A ring of 22 squares around 1/4 of a flux quantum

A B C D E F
G H ○ I J K
L ○ ○ M N ·
O P Q R S ·
T U V · · ·

A flux f = 1/4 threads the hole ○, and the lettered unit squares are field-free, with Neumann walls. Bound the lowest eigenvalue λ₁ of the continuum magnetic Laplacian.

Bounds, including those on the difference between two levels, are rounded outwards (lower ones down, upper ones up). Gaps and that difference come from the printed bounds.

For an upper bound, let ψ have constant modulus, and let its phase change only across the strips from the hole to the outside: C and L of length 1; BH, GH, MN, PU and QV of length 2; IJK of length 3. They cross at right angles in H, and add like resistors, to Σ1/length = 29/6, so λ₁ ≤ (π/2)²/(22×29/6) ≤ 0.0233.

From below, split ψ into its means on the squares and a remainder, which costs at least π². That gives 1/λ₁ ≤ 1/a + 1/π², where a is the lowest level of the squares' graph Laplacian, with the phase π/2 on OP and TU. Less 0.012, that matrix has these Gaussian pivots:

square | neighbours | diagonal | pivot
A | B G | 1.988 | 1.988
B | A C H | 2.988 | 2.485
C | B D | 1.988 | 1.586
D | C E I | 2.988 | 2.357
E | D F J | 2.988 | 2.564
F | E K | 1.988 | 1.598
G | A H L | 2.988 | 2.349
H | B G | 1.988 | 0.763
I | D J M | 2.988 | 2.439
J | E I K N | 3.988 | 2.885
K | F J | 1.988 | 0.767
L | G O | 1.988 | 1.153
M | I N R | 2.988 | 2.383
N | J M S | 2.988 | 1.610
O | L P T | 2.988 | 2.103
P | O Q U | 2.988 | 2.513
Q | P R V | 2.988 | 2.590
R | M Q S | 2.988 | 1.980
S | N R | 1.988 | 0.435
T | O U | 1.988 | 1.381
U | P T V | 2.988 | 1.369
V | Q U | 1.988 | 0.00097

All 22 are positive, so a > 0.012 and λ₁ ≥ 0.0119. On Crouzeix–Raviart triangles of diameter h:

h | edges | Liu's bound | linear Ritz | gap/Ritz | time
1 | 147 | 0.0131 | 0.0162 | 19% | 20 ms
1/2 | 558 | 0.0138 | 0.0151 | 8.6% | 40 ms
1/4 | 2172 | 0.01419 | 0.01469 | 3.4% | 80 ms
1/8 | 8568 | 0.01433 | 0.01454 | 1.4% | 0.4 s

Given Liu's bound on a higher level, Lehmann–Goerisch with quartic elements encloses two.

f | graph bound | given | λ₁ | λ₂ | strips' bound
1/10 | 0.00194 | λ₃ ≥ 0.264 | 0.002343 to 0.002344 | 0.1714 to 0.1715 | 3π²/7975 ≤ 0.00372
1/5 | 0.00775 | λ₃ ≥ 0.291 | 0.009300 to 0.009302 | 0.1434 to 0.1435 | 12π²/7975 ≤ 0.0149
1/4 | 0.0119 | λ₃ ≥ 0.304 | 0.01443 to 0.01444 | 0.1287 to 0.1289 | 3π²/1276 ≤ 0.0233
3/10 | 0.0170 | λ₃ ≥ 0.316 | 0.02057 to 0.02058 | 0.1145 to 0.1146 | 27π²/7975 ≤ 0.0335
2/5 | 0.0292 | λ₃ ≥ 0.333 | 0.03511 to 0.03512 | 0.08884 to 0.08885 | 48π²/7975 ≤ 0.0595
9/20 | 0.0350 | λ₃ ≥ 0.338 | 0.04214 to 0.04215 | 0.07895 to 0.07897 | 243π²/31900 ≤ 0.0752
1/2 | 0.0380 | λ₃ ≥ 0.34 | 0.04557 to 0.04558 | 0.07457 to 0.07458 | 3π²/319 ≤ 0.0929

At f = 1/2 they avoid crossing by 0.0289 to 0.0291, and the lower quartic state has these probabilities, in percent and uncertified:

0.4 0.9 2.9 5.7 7.4 8.2
0.1 0.4   ○ 6.7 7.6 8.2
0.5   ○   ○ 7.1 7.7   ·
2.1 3.4 5.0 6.7 7.5   ·
3.0 3.8 4.7   ·   ·   ·